Delsarte–Yudin and Cohn–Woo three-point bounds for 43 particles on the sphere S⁴ with the Yukawa repulsion exp(−2.5r)/r

N = 43 classical particles lie on the unit sphere in ℝ⁵, and r is the chord between two. The energy E sums exp(−2.5r)/r over all 903 pairs, and E₀ is its minimum.

Bounds are rounded outwards (lower ones down, upper ones up). The percentages that pairs and triples leave or close come from the printed bounds, and shares of the slack are rounded so that they add up.

Write exp(−2.5r)/r as f(t), with t = x·y = 1 − r²/2. The zonal polynomials of S⁴ are P₁ = t, P₂ = (5t² − 1)/4, P₃ = (7t³ − 3t)/4, P₄ = (21t⁴ − 14t² + 1)/8, P₅ = (33t⁵ − 30t³ + 5t)/8, P₆ = (429t⁶ − 495t⁴ + 135t² − 5)/64, … By the addition theorem, each structure factor S_k = 1 + (2/43) Σ_pairs P_k(t) is a sum of squares. For h = Σ c_k P_k,
E = 924.5 c₀ − 21.5 h(1) + Σ_pairs (f − h) + 21.5 Σ_(k≥1) c_k S_k,
so E₀ ≥ 924.5 c₀ − 21.5 h(1) if h ≤ f and c₁, c₂, … ≥ 0.

Where should h touch f? The uniform moments are ⟨t^j⟩ = 0, 1/5, 0, 3/35, 0, 1/21, … If S₁ to S_m vanished, a particle's 42 partners would have Σ t^j = 43⟨t^j⟩ − 1 = −1, 38/5, −1, 94/35, −1, 22/21, … up to j = m. Rule m, the Gauss or Radau quadrature for these sums, puts w partners at each root t of a polynomial. As f's derivatives are nonnegative, its Hermite interpolant there is an h ≤ f. Each has c_k ≥ 0, and proves E₀ ≥ 21.5 Σ w f. The last column is the rule's own 1 + Σ w P_(m+1)(t), which no real configuration can make negative. All entries are calculated from the unrounded t and w.
m | polynomial | t (w) | f(t) | lower bound | S_(m+1)
1 | 42t + 1 | −0.024 (42) | 0.01953 | 17.6 | −9.5
2 | (t + 1)(205t − 33) | −1 (6.68), 0.161 (35.32) | 0.003369, 0.03028 | 23.47 | −9.7
3 | 185t² + 20t − 33 | −0.480 (19.51), 0.372 (22.49) | 0.007880, 0.05412 | 29.47 | −3.2
4 | (t + 1)(231t² − 26t − 33) | −1 (1.77), −0.326 (22.08), 0.438 (18.16) | 0.003369, 0.01048, 0.06670 | 31.137 | −2.3
5 | 161t³ + 70t² − 49t − 10 | −0.734 (6.45), −0.177 (20.2), 0.477 (15.35) | 0.005105, 0.01406, 0.07577 | 31.817 | 0.95
At m = 6 the rule needs w = −6.0 at t = −1. Rule 5 has S₇ = 3.9, S₈ = 0.90, S₉ = −1.1, S₁₀ = 1.2, S₁₁ = 1.3. Imposing S_k ≥ 0 up to k = 20 gives 31.883.

For an explicit h of degree 5, round the nodes to −0.7, −0.7, −0.2, −0.2, 0.5, 0.5 (doubled where h is tangent). Calculated unrounded and shown to 6 decimals, f's divided differences are
order 0: 0.005398, 0.005398, 0.013424, 0.013424, 0.082085, 0.082085
order 1: 0.008907, 0.016051, 0.027256, 0.098087, 0.287297
order 2: 0.014288, 0.02241, 0.101187, 0.2703
order 3: 0.016243, 0.065648, 0.24159
order 4: 0.041171, 0.146618
order 5: 0.087873
h = 0.005398 + 0.008907(t + 0.7) + 0.014288(t + 0.7)² + 0.016243(t + 0.7)²(t + 0.2) + 0.041171(t + 0.7)²(t + 0.2)² + 0.087873(t + 0.7)²(t + 0.2)²(t − 0.5)
= 0.020172 + 0.042443t + 0.059407t² + 0.107046t³ + 0.155405t⁴ + 0.087873t⁵
= 0.045374 + 0.109242 P₁ + 0.130408 P₂ + 0.106818 P₃ + 0.059202 P₄ + 0.021303 P₅.
Here f − h = (t + 0.7)²(t + 0.2)²(t − 0.5)² f⁽⁶⁾(ξ)/720 ≥ 0, h(1) = 0.47235 and E₀ ≥ 31.79.

Could real particles follow rule 5? Call its shells A, B, C. The polynomials ℓ_a = Σ ℓ_ak P_k that are 1 on shell a and 0 on the others are 0.1712 − 0.4441 P₁ + 1.1869 P₂, 0.4119 − 0.7066 P₁ − 2.1967 P₂, 0.4169 + 1.1507 P₁ + 1.0098 P₂. Sums of their products would be uniform averages, so a pair in shell c, at t, would carry 43 Σ ℓ_ak ℓ_bk P_k(t)/n_k − ℓ_a(1)δ_bc − ℓ_b(1)δ_ac triangles with the other sides a and b, where n_k = 1, 5, 14 counts harmonics. The table uses the unrounded t and ℓ, and takes each triangle on one of its sides.
ab on c | Gram determinant | count
AA on A | −1.408 | 0.02
AB on A | −0.301 | 0.15
AC on A | 0.209 | 5.277
BB on A | 0.352 | 10.423
BC on A | 0.326 | 9.631
CC on A | −0.327 | 0.442
BB on B | 0.894 | 8.395
BC on B | 0.74 | 7.483
CC on B | 0.433 | 4.793
CC on C | 0.535 | 7.855
The count is positive, although a negative determinant forbids the triangle, for AA on A, AB on A and CC on A.

For three distinct particles x, y, z let u = x·y, v = x·z, p = y·z − uv and q = (1 − u²)(1 − v²). The zonal polynomials of the azimuths about x become Q₀ = 1, Q₁ = p, Q₂ = (4p² − q)/3, Q₃ = 2p³ − pq, Q₄ = (16p⁴ − 12p²q + q²)/5, Q₅ = (16p⁵ − 16p³q + 3pq²)/3, … Averaged over triples, M_k[i, j] = 41⟨u^i v^j Q_k⟩ + ⟨u^(i+j) (1 − u²)^k⟩ is positive semidefinite, by the same addition theorem, and the Gram determinant requires q ≥ p². A semidefinite program adds this up to total degree D, and interval arithmetic verifies its bound.
D | moments | nearest shells t (w) with w > 0.06, uncertified | lower bound | seconds
10 | 66 | −0.78 (4.5), −0.41 (7.5), −0.1 (15.2), 0.48 (14.8) | no gain | 0.7
12 | 101 | −0.78 (4.7), −0.39 (7.8), −0.1 (14.5), 0.03 (0.3), 0.48 (14.7) | 31.884 | 0.9
14 | 146 | …, −0.55 (1.5), −0.33 (8.6), −0.08 (12.6), 0.3 (0.5), 0.49 (14.3) | 31.900 | 2.8
16 | 203 | …, −0.37 (6.9), −0.19 (9.2), 0.004 (6.4), 0.34 (0.5), 0.49 (14.1) | 31.917 | 29

The best of 1000 numerical descents has, numerically, 22 kinds of site, with t from −0.916 to 0.618. Its verified energy gives 31.917 ≤ E₀ ≤ 32.105. Random positions average 52.60, so the correlation energy (the amount that the upper bound saves) is 20.50. Pairs alone leave 1.1% of the correlation energy. Triples close 0% of that at D = 10, 0.5% at D = 12, 7.7% at D = 14 and 15.3% at D = 16, leaving 0.92%.

At D = 16 the gain over pairs (uncertified) falls to 90% without M₀, 22% without M₁, 27% without M₂, 28% without M₃, 76% without M₄ and 56% without M₅. It stays above 95% without q ≥ p². These tests don't cover the other constraints. S₁ to S₉ are 0, 0.00023, 0, 0.0042, 0.00022, 1.4, 3.1, 0.74, 0.085 in the relaxed optimum (where 0 means under 10⁻⁴) and 3.6×10⁻⁶, 0.00056, 0.0025, 0.019, 0.045, 1.6, 2.6, 0.65, 0.41 in the trial. On the trial, the certificate's slack comes from penalized triangles (26%), M₂ (16%), M₅ (15%), M₃ (14%), M₄ (11%) and smaller terms (18%). No pair's slack can exceed the gap, so interval bounds on it show that a ground state has every r ≥ 0.33.